A ±J spin glass on the Shastry–Sutherland lattice, repeating every 16 sites

The infinite Shastry–Sutherland lattice has sites (1,−2), (−2,−1), (2,1), (−1,2), repeated with periods (6,0) and (0,6), with metric R² = x² + y². Spins σ = ±1 have H = −Σ J σσ′, with bonds on the pairs at R² = 8 and those at 10. The couplings have periods (12,0) and (0,12). A cell's sites are a (1,−2), b (7,−2), c (−2,−1), d (4,−1), e (2,1), f (8,1), g (−1,2), h (5,2), i (1,4), j (7,4), k (−2,5), l (4,5), m (2,7), n (8,7), o (−1,8), p (5,8). Two letters name a bond, which may cross into the next cell. Unless listed, J = 1.

Sample 1: J = −1 on am, bn, cf, cg, de, dh, dp, eh, fh, fj, gk, kn, lm, no.
Sample 2: J = −1 on bf, cf, eh, fj, hl, ik, il, im, jk, lm, no.
Sample 3: J = −1 on ad, ae, eg, hj.
Sample 4: J = −1 on ao, dh, eg, fh, gi.

Bound each sample's ground-state energy per cell, E₀, over all configurations of the infinite lattice.

Per cell, E = −S + 2W, where S is the sum of the strengths |J|, and W is that sum over the broken (positive) terms. A loop with a negative product of J is frustrated: it must break a bond. If such loops are weighted so that those through each term add to at most its strength, their total weight is at most W. Those tried here repeat no letter, and loops must close in the infinite lattice.

Sample 1 has S = 40. Its shortest candidates have 3 terms (ade, amo, bcf, bdp, bnp, deh, gik, ilm, jkn, lmp), and the best weights give W ≥ 7. Breaking am, bc, bp, de, gi, jk, lm in every cell would pay for these, but gives acge no break. Allowing up to 4, 5 terms (16, 38 candidates) gives 8, 9.
The certificate puts weight 1/2 on ade, bnp, bdp, deh, gik, ilm, lmp, acom, acge, bcgf, ehli, jkon, amiko, adpmo, bfcon, bcfhd, fgknj, jknpl. So E₀ ≥ −40 + 2·9 = −22.
Setting σ = +1 only on a, b, c, d, f, k, o breaks ae, bp, cf, eh, fg, ik, jk, lm, mo, so W = 9 and E₀ = −22. The shortest loops proved 78% of W. A ground state can break terms with spare strength only at zero density, and here these are eg, ei, fh, fj, gi, hj, hl, jl.

Sample 2 has S = 40. Its shortest candidates have 3 terms (cfg, deh, fhj, gik, hjl, ilm, jkn, kno, lmp), and the best weights give W ≥ 6. Breaking cf, de, gi, hj, kn, lm in every cell would pay for these, but gives adhe no break. Allowing up to 4, 5, 6, 7 terms (15, 33, 67, 157 candidates) gives 15/2, 15/2, 15/2, 8.
The certificate puts weight 1 on cfg, gik, jkn, lmp, bcon; 1/2 on deh, fhj, hjl, bdhf, ehli, bdeiljf. So E₀ ≥ −40 + 2·8 = −24.
Setting σ = +1 only on f, h, i breaks dh, ei, fg, gi, hj, jk, lm, no, so W = 8 and E₀ = −24. The shortest loops proved 75% of W. Strength is spare on ac, ad, ae, am, ao, bp, dp, eg, im, ko, mo, np.

Sample 3 has S = 40. Its shortest candidates have 3 terms (egi, fhj, hjl), and the best weights give W ≥ 2. Breaking eg, hj in every cell would pay for these, but gives adpm no break. Allowing up to 4, 5, 6 terms (5, 15, 45 candidates) gives 3, 23/6, 4.
The certificate puts weight 1 on fhj, adpm, egilh, acgkie. So E₀ ≥ −40 + 2·4 = −32.
Setting σ = +1 on the whole cell breaks ad, ae, eg, hj, so W = 4 and E₀ = −32. The shortest loops proved 50% of W. Strength is spare on ao, bc, bd, bf, bn, bp, cf, co, de, dh, fg, im, jk, jl, jn, kn, ko, lm, lp, mo, no, np.

Sample 4 has S = 40. Its shortest candidates have 3 terms (aco, amo, deh, fhj, gik), and the best weights give W ≥ 4. Breaking ao, de, fh, gi in every cell would pay for these, but gives adhe no break. Allowing up to 4 terms (9 candidates) gives 5.
The certificate puts weight 1 on amo, deh, fhj, gik, acge. So E₀ ≥ −40 + 2·5 = −30.
Setting σ = +1 on the whole cell breaks ao, dh, eg, fh, gi, so W = 5 and E₀ = −30. The shortest loops proved 80% of W. Strength is spare on ad, bc, bd, bf, bn, bp, cf, co, dp, ei, fg, hl, il, im, jk, jl, jn, kn, ko, lm, lp, mp, no, np.

All this took 0.4 s, with the cell's loops already listed.